The magnetization curve of the spin-1 Heisenberg ladder with unequal legs

Each cell n ∈ ℤ has spins aₙ and bₙ of length 1 (ħ = 1), and

H = H₀ − h Sᶻ_total, with H₀ = Σₙ [aₙ·aₙ₊₁ − 0.25 bₙ·bₙ₊₁ + 2 aₙ·bₙ].

Bound M, the ground state's Sᶻ per cell, for h ≥ 0.

Bounds on energies, M and h are rounded outwards (lower ones down, upper ones up). Widths come from the printed bounds.

Let e(h) be the ground-state energy per cell. At h = 1.2, the translates of

K = 0.6 a₁·a₂ + 0.4 a₂·a₃ − 0.25 b₁·b₂ + 0.6 a₁·b₁ + 1.4 a₂·b₂ − 0.4 aᶻ₁ − 0.9 aᶻ₂ + 0.1 aᶻ₃ − 0.4 bᶻ₁ − 0.8 bᶻ₂

add up to H. The lowest sectors of K begin at −4.368 for total Sᶻ = −1 (45 states), −4.5062 for 0 (51), −4.461 for 1 (45) and −4.345 for 2 (30). So e(1.2) ≥ −4.507.

Below, L ≤ e comes in the same way from clusters of up to seven spins, with optimized weights. These are separate certificates, which are not printed, and L(1.2) = −4.395 improves on the bound from K. A matrix-product state with ⟨H₀⟩ ≤ ε and magnetization m (both rounded safely) gives e ≤ U = ε − hm, rounded up. Reversing all spins shows that M ≥ 0 for h > 0. A ground state at h is a trial state at h′, so (h′ − h)M ≤ U(h) − L(h′), and the best h′ on each side gives the last column. A cluster certificate proves M = 2 for h > 6.702.

h | ε | m | U | L | proved M
0 | −4.1964 | 0 | −4.1964 | −4.218 | within ±0.070
0.6 | −4.1964 | 0 | −4.1964 | −4.238 | 0 to 0.34
1.2 | −3.847 | 0.3856 | −4.3097 | −4.395 | 0.11 to 0.64
1.8 | −3.5713 | 0.5729 | −4.6025 | −4.691 | 0.34 to 0.80
2.4 | −3.2327 | 0.7338 | −4.9938 | −5.081 | 0.50 to 0.97
3 | −2.7745 | 0.9035 | −5.485 | −5.575 | 0.67 to 1.12
3.6 | −2.2519 | 1.0621 | −6.0754 | −6.154 | 0.83 to 1.28
4.2 | −1.6282 | 1.2221 | −6.761 | −6.845 | 1.01 to 1.41
4.8 | −0.9126 | 1.3811 | −7.5418 | −7.603 | 1.16 to 1.57
5.4 | −0.1026 | 1.5399 | −8.418 | −8.481 | 1.35 to 1.69
6 | 0.7742 | 1.6938 | −9.3886 | −9.431 | 1.51 to 1.82
6.6 | 2.0164 | 1.8899 | −10.4569 | −10.477 | 1.70 to 1.99
7.2 | 2.75 | 2 | −11.65 | −11.65 | 2

The trial states stay at m ≈ 0 from h = 0 to 0.6, but with U − L up to 0.0416 there, M is held only loosely. The trial state at h = 0 has, averaged over n, ⟨aₙ·aₙ₊₁⟩ = −0.523, ⟨bₙ·bₙ₊₁⟩ = −0.521 and ⟨aₙ·bₙ⟩ = −1.902.

At h = 0.6, the rows 0 and 1.2 give (−4.218 + 4.1964)/0.6 ≤ M ≤ (−4.1964 + 4.395)/0.6. That interval depends on the cluster (a run of sites in the order a₁, b₁, a₂, …) as follows. The row a₁…a₃ beats the −4.507 of K on the same cluster, because K has simple weights in place of the optimal ones.

best of up to three clusters of each length, by the sum of both L | L(0) | L(1.2) | M(0.6) | width, as a part of saturation | time
a₁…b₂ | −4.383 | −4.684 | 0 to 0.82 | 41% | 0.06 s
a₁…a₃ | −4.252 | −4.462 | 0 to 0.45 | 23% | 0.3 s
a₁…b₃ | −4.237 | −4.42001 | 0 to 0.38 | 19% | 0.4 s
first table (up to 7 spins) | −4.218 | −4.395 | 0 to 0.34 | 17% | 2 s

The rounded table can't prove an exactly flat plateau, but it limits how wide one can be. A state of magnetization M has ⟨H₀⟩ ≥ L + hM for every row of the first table. To be a ground state it must lie at or below every trial energy, which is possible only between the fields listed here for chosen values of M.

M | ⟨H₀⟩ ≥ | lowest h | highest h
0 | −4.218 | 0 | (−3.847 + 4.218)/0.3856 ≤ 0.97
1 | −2.554 | (−2.554 + 3.2327)/(1 − 0.7338) ≥ 2.54 | (−1.6282 + 2.554)/(1.2221 − 1) ≤ 4.17